Sturmian bounds for H₄³⁺ as an uneven chain

Nuclei 1–4, each of charge 1, are fixed on the z axis at 0, 6, 10 and 16. An electron in ℝ³, at distances r₁, …, r₄ from them, has H = −½Δ − 1/r₁ − 1/r₂ − 1/r₃ − 1/r₄ in atomic units. We enclose its ground energy E.

Bounds are rounded outwards (lower ones down, upper ones up), and the ratios Mv/v up for E's lower bound and down for its upper one. Gaps and percentages of −E come from the printed bounds.

The point group D∞h makes the sites within {1,4} and {2,3} equivalent. The table gives the distances Rᵢⱼ, the potential of the other charges Zⱼ, and ⟨H⟩ (rounded up) in each nucleus's own 1s orbital. Distances, overlaps and matrices are shown rounded, but used unrounded.
site | to 1 | to 2 | to 3 | to 4 | Σ Zⱼ/Rᵢⱼ | 1s energy
1 | 0 | 6 | 10 | 16 | 0.329 | −0.829
2 | 6 | 0 | 4 | 10 | 0.517 | −1.01
Site 2 gives E ≤ −1.01, and merging all 4 units of charge gives E ≥ −8.

In the inner product of −½Δ + k²/2, k/rᵢ = Σₙ Pᵢₙ/n, where Pᵢₙ projects on the n² Sturmians of shell n about site i (hydrogen orbitals, all with exponent k). So H ≥ −k²/2 exactly when K = Σ ZᵢPᵢₙ/n is at most k (Birman–Schwinger). Past shell N, replacing 1/n by 1/(N+1) raises K and gives a lower bound on E, while replacing it by 0 gives an upper bound. As Σₙ Pᵢₙ = 1, either leaves a finite matrix.

For N = 1, K ≤ 2 + ½Σ ZᵢPᵢ₁, and that sum's nonzero eigenvalues are those of Mᵢⱼ = S(Rᵢⱼ)Zⱼ, with the overlap S(R) = (1+kR)e^(−kR). For a positive v, the top one lies between the least and greatest (Mv)ᵢ/vᵢ (Collatz–Wielandt). At k = 2.55, S(4) = 0.00042 and the rest are under 0.0005. With v = 1 the greatest ratio is 1.001. So K ≤ 2 + 1.001/2 ≤ 2.55, and E ≥ −3.25125.
For the upper bound, K ≥ Σ ZᵢPᵢ₁. At k = 1.05, S(4) = 0.078, S(6) = 0.013 and the rest are under 0.0005. With v = 1 on {2,3} alone the least ratio is 1.077. So K reaches 1.077 ≥ 1.05, and E ≤ −0.55125.

For N = 2, K ≤ 4/3 + Σ Zᵢ(2Pᵢ₁/3 + Pᵢ₂/6). The ground state is positive, hence symmetric, which leaves 6 functions: the 1s, the 2s and the 2p that points away from the centroid, each summed over equivalent sites and divided by the root of their number. With w = kR, overlaps along a bond are e^(−w) times −2w²/3 (1s, 2s), 1+w−2w²/3+w³/3 (2s, 2s), 2w(1+w)/3 (1s, facing 2p), w(1+w−w²)/3 (2s, facing 2p), 1+w−w³/3 (parallel 2pσ) and 1+w+w²/3 (2pπ). At k = 2.02, let G be the Gram matrix, and d be 2.02 − 4/3 divided by 2Zᵢ/3 or Zᵢ/6. Then G ≤ diag(d) proves K ≤ k.
G | 1s on 1,4 | 2s on 1,4 | 2p on 1,4 | 1s on 2,3 | 2s on 2,3 | 2p on 2,3 | d
1s on 1,4 | 1.000 | 0.000 | 0.000 | 7×10⁻⁵ | −0.001 | 0.001 | 1.03
2s on 1,4 | 0.000 | 1.000 | 0.000 | −0.001 | 0.003 | −0.003 | 4.12
2p on 1,4 | 0.000 | 0.000 | 1.000 | −0.001 | 0.003 | −0.003 | 4.12
1s on 2,3 | 7×10⁻⁵ | −0.001 | −0.001 | 1.003 | −0.013 | −0.015 | 1.03
2s on 2,3 | −0.001 | 0.003 | 0.003 | −0.013 | 1.044 | 0.047 | 4.12
2p on 2,3 | 0.001 | −0.003 | −0.003 | −0.015 | 0.047 | 1.052 | 4.12
diag(d) − G has the positive pivots 0.0300, 3.12, 3.12, 0.0272, 3.07 and 3.06, so E ≥ −2.0402.

More shells, with k tuned, give these bounds in interval arithmetic. Only functions invariant under D∞h are needed, as the ground state is positive.
N | functions | tail 4/(N+1) | lower | upper | gap/(−E) | time
1 | 2 | 2 | −3.13 | −0.57 | 243% | 10 ms
2 | 6 | 4/3 | −2.01 | −0.64 | 130% | 10 ms
3 | 12 | 1 | −1.55 | −0.73 | 78% | 10 ms
4 | 20 | 4/5 | −1.33 | −0.79 | 51% | 10 ms
6 | 42 | 4/7 | −1.16 | −0.92 | 23% | 20 ms
8 | 72 | 4/9 | −1.10 | −0.99 | 10% | 20 ms
12 | 156 | 4/13 | −1.071 | −1.037 | 3.2% | 40 ms
16 | 272 | 4/17 | −1.064 | −1.048 | 1.5% | 70 ms
20 | 420 | 4/21 | −1.0609 | −1.0531 | 0.74% | 0.2 s
From N = 12 to 20 the gap falls like N^−2.9. The upper bound passes site 2's −1.01 by N = 12. An uncertified Ritz calculation in 208 Gaussians gives −1.0579.

A cut only misprices the weight beyond it. Here, uncertified, are the N = 20 trial state's weights ⟨Pᵢₙ⟩ in percent, the Gaussians' ⟨1/rᵢ⟩ = −∂E/∂Zᵢ, and the same derivative of the N = 2 lower bound.
site | n=1 | 2 | 3 | 4 | 5 | 6 | 7 | 8 | 9 | n>9 | ⟨1/rᵢ⟩ | at N=2
1 | <0.1 | 0.1 | 0.5 | 2.8 | 9.4 | 16.9 | 17.3 | 12.4 | 8.7 | 31.9 | 0.131 | 0.663
2 | 43.2 | 13.0 | 11.6 | 13.6 | 8.0 | 3.2 | 2.0 | 1.2 | 0.8 | 3.4 | 0.620 | 1.33
So ⟨−½Δ⟩ ≈ −1.058 + 2×0.131 + 2×0.620 ≈ 0.44. Cutting only some sites from 20 shells to 2 drops the lower bound from −1.061 to −1.664 for {1,4} (57% of −E) and −1.476 for {2,3} (39%).

Changing the charge of {2,3}, at N = 20:
charge | E
0.25 | [−0.638, −0.618]
0.5 | [−0.706, −0.685]
0.75 | [−0.7824, −0.7746]
1 | [−1.0609, −1.0531]
1.25 | [−1.402, −1.385]
1.5 | [−1.804, −1.772]
E is concave in it, with slope −2⟨1/r₂⟩. So the chords from 1 to 0.75 and 1.25 prove 0.54 ≤ ⟨1/r₂⟩ ≤ 0.698.